A renormalized lower bound for the spin-½ XXZ chain

Each site n ∈ ℤ has a spin Sₙ of length ½ (ħ = 1), and

H = Σₙ [SˣₙSˣₙ₊₁ + SʸₙSʸₙ₊₁ + 0.25 SᶻₙSᶻₙ₊₁].

Bound the ground-state energy per site, e, by consistent marginals that a matrix-product tensor compresses.

Bounds are rounded outwards (lower ones down, upper ones up). Gaps come from the printed numbers.

Turning every second spin by π about y makes the summand −SˣₙSˣₙ₊₁ + SʸₙSʸₙ₊₁ − 0.25 SᶻₙSᶻₙ₊₁, and all below is in that frame. Take the matrix-product state with A(↑) = [[5, −3], [−3, −1]] and A(↓) = [[5, 3], [3, −1]]. On the entries 11, 12, 22 of a symmetric M, its transfer map M → ΣAMAᵀ is [[50, 0, 18], [0, 8, 0], [18, 0, 2]], with leading eigenvalue 56. Contracting with the fixed point [[0.750, 0], [0, 0.250]] (shown rounded) on both sides gives ⟨SˣₙSˣₙ₊₁⟩ = 0.1605, ⟨SʸₙSʸₙ₊₁⟩ = −0.1469 and ⟨SᶻₙSᶻₙ₊₁⟩ = 0.1125, so e ≤ −0.3355. Bond dimension χ = 48 gives e ≤ −0.3451. The best product state found has −0.2500, which puts the correlation energy at about 0.0951. Gaps to −0.3451, in brackets below, are fractions of that.

Minimizing the energy over density matrices of a window whose left and right marginals agree gives e ≥ −0.563 on 2 sites (229%), −0.387 on 3 (44%), −0.387 on 4 (44%), −0.363 on 5 (19%), −0.363 on 6 (19%), −0.3549 on 7 (10%) and −0.3549 on 8 (10%), the last in 8 s.

Beyond six sites, keep only ω = (1⊗W⊗1)ρ(1⊗W⊗1)ᵀ, of side 4χ², where W sends the inner spins to the product of their matrices: ↑↑ → [[34, −12], [−12, 10]], ↑↓ → [[16, 18], [−18, −8]], ↓↑ → [[16, −18], [18, −8]], ↓↓ → [[34, 12], [12, 10]], and so on. If R and L multiply in one more spin's matrix on the right and on the left, the next length's ω′ ⪰ 0 has tr_right ω′ = (1⊗R)ω(1⊗R)ᵀ and tr_left ω′ = (L⊗1)ω(L⊗1)ᵀ. The state is also averaged over the rotation by π about z and the rotation by π about x, which the six-site ρ must respect. The true state meets all these conditions whatever the tensor, so each entry below is a lower bound on e. A column ends when it stalls, closes the gap or reaches a preset length.

sites | side of ρ | the tensor above | a χ = 3 tensor with energy −0.3422 | a χ = 4 tensor with energy −0.3440
8 | 256 | −0.3549 (10%), 0.08 s | −0.3549 (10%), 0.2 s | −0.3549 (10%), 2 s
12 | 4096 | −0.3515 (6.7%), 0.2 s | −0.3496 (4.7%), 0.8 s | −0.3495 (4.6%), 8 s
16 | 65536 | −0.3511 (6.3%), 0.2 s | −0.3481 (3.2%), 1 s | −0.3477 (2.7%), 15 s
24 | 2²⁴ | −0.3510 (6.2%), 0.3 s | −0.34731 (2.3%), 2 s | −0.3465 (1.5%), 29 s
32 | 2³² | not run | −0.3472 (2.2%), 4 s | not run

Compression leaves a gap of 0.0014 at best in this table, 7.0 times smaller than the 0.0098 of eight full sites. A random χ = 2 tensor gives −0.3515 (6.7%) on 12 sites. Altogether −0.3465 ≤ e ≤ −0.3451. The lower bound comes from the table's entry for 24 sites and χ = 4, and the upper from the state with χ = 48, by separate certificates that are not printed.

uncertified mean, in the turned frame | optimum on 24 sites, χ = 4 | a trial state of large χ
SˣₙSˣₙ₊₁ | 0.1592 | 0.1586
SʸₙSʸₙ₊₁ | −0.1587 | −0.1582
SᶻₙSᶻₙ₊₁ | 0.1142 | 0.1135